A strict-correlation bound on the ground state of three electrons hopping on 10 sites of a square lattice

A finite lattice model has three spin-½ electrons, at most two per site. The sites are A (1,0), B (0,1), C (1,1), D (2,1), E (3,1), F (1,2), G (2,2), H (3,2), J (2,3), K (3,3):

    A
  B C D E
    F G H
      J K

The screened pair energy 200 exp(−r/3)/r is rounded to w = 143, 88, 51, 42, 28, 25, 22, 17 at squared distances r² = 1, 2, 4, 5, 8, 9, 10, 13. A pair on one site has w = 290. A neutralizing background, −(3/10)Σ_j w_ij, gives the rounded site energies v = A −243, B −238, C −334, D −338, E −275, F −308, G −363, H −311, J −281, K −258. With n_i counting the particles on site i, the Hamiltonian is Ĥ = T + Σ v_i n_i + W, where W is the total repulsion and T hops with amplitude −t = −50 along the bonds AC, BC, CD, CF, DE, DG, EH, FG, GH, GJ, HK, JK. E₀ is its lowest eigenvalue.

Bounds are rounded outwards (lower ones down, upper ones up). Gaps come from the printed numbers.

The pair energies are
    A   B   C   D   E   F   G   H   J   K
A 290  88 143  88  42  51  42  28  22  17
B     290 143  51  25  88  42  22  28  17
C         290 143  51 143  88  42  42  28
D             290 143  88 143  88  51  42
E                 290  42  88 143  42  51
F                     290 143  51  88  42
G                         290 143 143  88
H                             290  88 143
J                                 290 143
K                                     290

Upper bounds. Without hopping, the best configuration (list of occupied sites) is CEJ, with repulsion 51 + 42 + 42 = 135 and site energy −890, so E₀ ≤ −755. A trial vector from diagonalizing 450 states of least |S_z| gives E₀ ≤ −1037.01, with ⟨n⟩ = A 0.13, B 0.14, C 0.61, D 0.30, E 0.20, F 0.17, G 0.48, H 0.43, J 0.26, K 0.28. Gaps are relative to the 282.01 that hopping gains.

Lower bounds. For any potential u, Ĥ = (T + Σ (v_i + u_i) n_i) + (W − Σ u_i n_i). The first part describes free fermions, and is at least the sum of its lowest filled levels, which are rounded down here. The second is classical, and is at least its minimum over the 210 configurations.
1. Take u = 0. The filled levels sum to −2·465.60 − 396.02 = −1327.22. The classical minimum is 93, at BEK. So E₀ ≥ −1234.22 (gap 70%).
2. Take u = −v, which leaves bare hopping. The filled levels sum to −2·137.29 − 89.43 = −364.01. The classical minimum is 135 − 890 = −755, at CEJ. So E₀ ≥ −1119.01 (gap 29%).
3. Take the mean field of the trial occupations, Σ_{j≠i} w_ij ⟨n_j⟩ + 145⟨n_i⟩, rounded and shifted: u = (9, 0, 88, 128, 52, 95, 147, 94, 59, 37). The filled levels sum to −2·359.53 − 320.17 = −1039.23. The classical minimum is 227 − 317 = −90, at DFH. So E₀ ≥ −1129.23 (gap 33%).
4. Maximize over u, which is Kohn–Sham theory with the strictly correlated functional, and round: u = (19, 0, 88, 116, 33, 66, 131, 70, 39, 10). The filled levels sum to −2·374.31 − 330.89 = −1079.51. The classical minimum is 130 − 155 = −25, at AFH (tied with BDH, BDJ, CEG, CEJ, CGK, CHJ and DFH). So E₀ ≥ −1104.51 (gap 24%).

Before u is rounded, mixtures of the free ground states and of the classical minima share one density, A 0.10, B 0.13, C 0.60, D 0.29, E 0.18, F 0.26, G 0.46, H 0.42, J 0.24, K 0.30 (uncertified; rounding makes them total 2.98). The determinant of the filled levels is itself a trial state, with energy at most −1009.2. The gap of 67.50 has two sources: the trial vector lies 18.80 above step 4's sum of levels and 48.70 above its classical minimum. Eight of the vector's likeliest configurations are
configuration | repulsion W | Σu | W − Σu above its minimum | probability
CGH | 88 + 42 + 143 = 273 | 289 | 9 | 0.083
CGK | 88 + 28 + 88 = 204 | 229 | 0 | 0.058
CHJ | 42 + 42 + 88 = 172 | 197 | 0 | 0.044
CEG | 51 + 88 + 88 = 227 | 252 | 0 | 0.040
CDH | 143 + 42 + 88 = 273 | 274 | 24 | 0.036
CGJ | 88 + 42 + 143 = 273 | 258 | 40 | 0.033
CDK | 143 + 28 + 42 = 213 | 214 | 24 | 0.032
CEJ | 51 + 42 + 42 = 135 | 160 | 0 | 0.029

Changing the hopping, with u optimized anew and each gap relative to that hopping's gain:
t | E₀ ≥, with u = 0 | E₀ ≥, best u | E₀ ≤ | gap
3 | −974.2 | −769.01 | −759.41 | 218%
8 | −987.9 | −802.44 | −775.54 | 131%
30 | −1102.9 | −959.67 | −902.30 | 39%
50 | −1234.3 | −1104.51 | −1037.01 | 24%
80 | −1443.4 | −1322.23 | −1247.28 | 15%
300 | −3032.7 | −2922.21 | −2835.66 | 4.2%